Barta and Temple with polynomials for a quadratic-plus-quartic potential in a disc

(a) A particle in the unit disc, with ψ = 0 on the boundary, has H = −∇² + V with V = 4r² + 30r⁴ (ħ²/2m = 1). E₀ is its lowest energy. Enclose E₀.
(b) As in (a), with V = 12r² + 30r⁴.
(c) As in (a), with V = 30r² + 30r⁴.

Bounds are rounded outwards (lower ones down, upper ones up), the second level without V is rounded down, and energy variances are rounded up. Gaps and percentages come from the rounded numbers as printed.

(a) The ground state has no node, so work among radial states. Here ∇²ψ = ψ″ + ψ′/r, with weight r.

If ψ > 0 inside, Barta's inequality gives E₀ ≥ inf U, where U = Hψ/ψ.

For ψ = (1 − r²)(1 − r²/3) = 1 − 4r²/3 + r⁴/3, Hψ = 16/3 − 4r²/3 + 74r⁴/3 − 116r⁶/3 + 10r⁸, and
  (3 − r²)(U − 16/3) = 52r²/3 + 86r⁴ − 30r⁶ = r⁴(86 − 30r²) + 52r²/3 ≥ 0
so E₀ ≥ 16/3 > 5.33333.

For ψ = (1 − r²)(1 − 59r²/50 + 13r⁴/25) = 1 − 109r²/50 + 17r⁴/10 − 13r⁶/25, Hψ = 218/25 − 116r²/5 + 40r⁴ − 293r⁶/5 + 1223r⁸/25 − 78r¹⁰/5, and
  (1 − r)(1 + r)(50 − 59r² + 26r⁴)(U − 42/5) = 16 − 1222r²/5 + 1286r⁴ − 13558r⁶/5 + 2446r⁸ − 780r¹⁰ = (r² − 1/6)²[(r² − 3/4)²(1016 − 780r²) + 1/45 + 89r²/60] + 403/3240 + 317r²/540 ≥ 0
so E₀ ≥ 42/5 = 8.4.

Without V the second level of this sector is j² > 30, with j the second zero of the Bessel function of order 0. As
  V = 4r² + 30r⁴ ≥ 0
H's second level is E₁ ≥ 30 = ρ. If E₁ ≥ ρ, then (H − E₀)(H − ρ) ≥ 0, so a state of mean energy η < ρ and variance σ² gives Temple's bounds η − σ²/(ρ − η) ≤ E₀ ≤ η.

For ψ = 1 − 13r²/6 + 5r⁴/3 − r⁶/2, (H − 9)ψ = −1/3 − 19r²/6 + 73r⁴/3 − 323r⁶/6 + 48r⁸ − 15r¹⁰. Averaging over the normalized measure, ⟨rⁿ⟩ = 2/(n + 2). Then
  ‖ψ‖² = ⟨1 − 13r²/3 + 289r⁴/36 − 74r⁶/9 + 89r⁸/18 − 5r¹⁰/3 + r¹²/4⟩ = 1 − 13/6 + 289/108 − 37/18 + 89/90 − 5/18 + 1/28 = 379/1890
  (ψ, (H − 9)ψ) = ⟨−1/3 − 22r²/9 + 1103r⁴/36 − 335r⁶/3 + 1861r⁸/9 − 1988r¹⁰/9 + 1673r¹²/12 − 49r¹⁴ + 15r¹⁶/2⟩ = −1/3 − 11/9 + 1103/108 − 335/12 + 1861/45 − 994/27 + 239/12 − 49/8 + 5/6 = −101/1080
  ‖(H − 9)ψ‖² = ⟨1/9 + 19r²/9 − 223r⁴/36 − 1064r⁶/9 + 16219r⁸/18 − 26225r¹⁰/9 + 191845r¹²/36 − 5898r¹⁴ + 3919r¹⁶ − 1440r¹⁸ + 225r²⁰⟩ = 1/9 + 19/18 − 223/108 − 266/9 + 16219/90 − 26225/54 + 191845/252 − 2949/4 + 3919/9 − 144 + 225/11 = 1993/41580
so η = 9 + (−101/1080)/(379/1890) = 12937/1516 and σ² = (1993/41580)/(379/1890) − (707/1516)² < 0.0216. Thus E₀ ≥ 12937/1516 − 0.0216/(30 − 12937/1516) > 8.53263.

So 8.53263 ≤ E₀ ≤ 8.53365, a gap of 0.016% of the kinetic energy (6.20). Numerically (uncertified) E₀ ≈ 8.533429. On the same scale the lower bounds 5.33333, 8.40000 and 8.53263 miss it by 52%, 2.2% and 0.013%, and the upper by 0.0036%.

(b) For ψ = (1 − r²)(1 − 43r²/30 + 5r⁴/6) = 1 − 73r²/30 + 34r⁴/15 − 5r⁶/6, Hψ = 146/15 − 364r²/15 + 154r⁴/5 − 229r⁶/5 + 58r⁸ − 25r¹⁰, and
  (1 − r)(1 + r)(30 − 43r² + 25r⁴)(U − 29/3) = 2 − 67r²/3 + 800r⁴/3 − 3397r⁶/3 + 1740r⁸ − 750r¹⁰ = (r² − 5/12)²[(r² − 1/20)²(1040 − 750r²) + 1043/120 + 395r²/12] + (r² − 1/6)² + 41/3456 + 263r²/3456 ≥ 0
so E₀ ≥ 29/3 > 9.6666.

As
  V = 12r² + 30r⁴ ≥ 0
H's second level is E₁ ≥ 30 = ρ.

For ψ = 1 − 19r²/8 + 2r⁴ − 5r⁶/8, (H − 10)ψ = −1/2 + 15r²/4 + 4r⁴ − 41r⁶ + 105r⁸/2 − 75r¹⁰/4. Averaging over the normalized measure, ⟨rⁿ⟩ = 2/(n + 2). Then
  ‖ψ‖² = ⟨1 − 19r²/4 + 617r⁴/64 − 43r⁶/4 + 223r⁸/32 − 5r¹⁰/2 + 25r¹²/64⟩ = 1 − 19/8 + 617/192 − 43/16 + 223/160 − 5/12 + 25/448 = 103/560
  (ψ, (H − 10)ψ) = ⟨−1/2 + 79r²/16 − 189r⁴/32 − 683r⁶/16 + 4977r⁸/32 − 3647r¹⁰/16 + 5605r¹²/32 − 1125r¹⁴/16 + 375r¹⁶/32⟩ = −1/2 + 79/32 − 63/32 − 683/64 + 4977/160 − 3647/96 + 5605/224 − 1125/128 + 125/96 = −89/4480
  ‖(H − 10)ψ‖² = ⟨1/4 − 15r²/4 + 161r⁴/16 + 71r⁶ − 344r⁸ + 169r¹⁰/2 + 15683r¹²/8 − 4455r¹⁴ + 17175r¹⁶/4 − 7875r¹⁸/4 + 5625r²⁰/16⟩ = 1/4 − 15/8 + 161/48 + 71/4 − 344/5 + 169/12 + 15683/56 − 4455/8 + 5725/12 − 1575/8 + 5625/176 = 1013/9240
so η = 10 + (−89/4480)/(103/560) = 8151/824 and σ² = (1013/9240)/(103/560) − (89/824)² < 0.585. Thus E₀ ≥ 8151/824 − 0.585/(30 − 8151/824) > 9.8628.

So 9.8628 ≤ E₀ ≤ 9.8920, a gap of 0.45% of the kinetic energy (6.49). Numerically (uncertified) E₀ ≈ 9.88618. On the same scale the lower bounds 9.6666 and 9.8628 miss it by 3.4% and 0.36%, and the upper by 0.090%.

(c) For ψ = (1 − r²)(1 − 11r²/6 + 4r⁴/3) = 1 − 17r²/6 + 19r⁴/6 − 4r⁶/3, Hψ = 34/3 − 62r²/3 − 7r⁴ + 10r⁶ + 55r⁸ − 40r¹⁰, and
  (1 − r)(1 + r)(6 − 11r² + 8r⁴)(U − 34/3) = 206r²/3 − 772r⁴/3 + 452r⁶/3 + 330r⁸ − 240r¹⁰ = r²(r² − 1/2)²[(1 − r²)(150 + 240r²) + 356/3] + 32r²(r² − 67/384)² + 2423r²/4608 ≥ 0
so E₀ ≥ 34/3 > 11.333.

As
  V = 30r² + 30r⁴ ≥ 0
H's second level is E₁ ≥ 30 = ρ.

For ψ = 1 − 5r²/2 + 9r⁴/4 − 3r⁶/4, (H − 13)ψ = −3 + 53r²/2 − 189r⁴/4 + 9r⁶/4 + 45r⁸ − 45r¹⁰/2. Averaging over the normalized measure, ⟨rⁿ⟩ = 2/(n + 2). Then
  ‖ψ‖² = ⟨1 − 5r² + 43r⁴/4 − 51r⁶/4 + 141r⁸/16 − 27r¹⁰/8 + 9r¹²/16⟩ = 1 − 5/2 + 43/12 − 51/16 + 141/80 − 9/16 + 9/112 = 37/210
  (ψ, (H − 13)ψ) = ⟨−3 + 34r² − 481r⁴/4 + 729r⁶/4 − 1389r⁸/16 − 189r¹⁰/2 + 2493r¹²/16 − 675r¹⁴/8 + 135r¹⁶/8⟩ = −3 + 17 − 481/12 + 729/16 − 1389/80 − 63/4 + 2493/112 − 675/64 + 15/8 = −311/6720
  ‖(H − 13)ψ‖² = ⟨9 − 159r² + 3943r⁴/4 − 10071r⁶/4 + 33309r⁸/16 + 18459r¹⁰/8 − 87039r¹²/16 + 9315r¹⁴/4 + 7695r¹⁶/4 − 2025r¹⁸ + 2025r²⁰/4⟩ = 9 − 159/2 + 3943/12 − 10071/16 + 33309/80 + 6153/16 − 87039/112 + 9315/32 + 855/4 − 405/2 + 2025/44 = 29693/36960
so η = 13 + (−311/6720)/(37/210) = 15081/1184 and σ² = (29693/36960)/(37/210) − (311/1184)² < 4.5. Thus E₀ ≥ 15081/1184 − 4.5/(30 − 15081/1184) > 12.476.

So 12.476 ≤ E₀ ≤ 12.738, a gap of 3.6% of the kinetic energy (7.28). Numerically (uncertified) E₀ ≈ 12.6081. On the same scale the lower bounds 11.333 and 12.476 miss it by 18% and 1.8%, and the upper by 1.8%.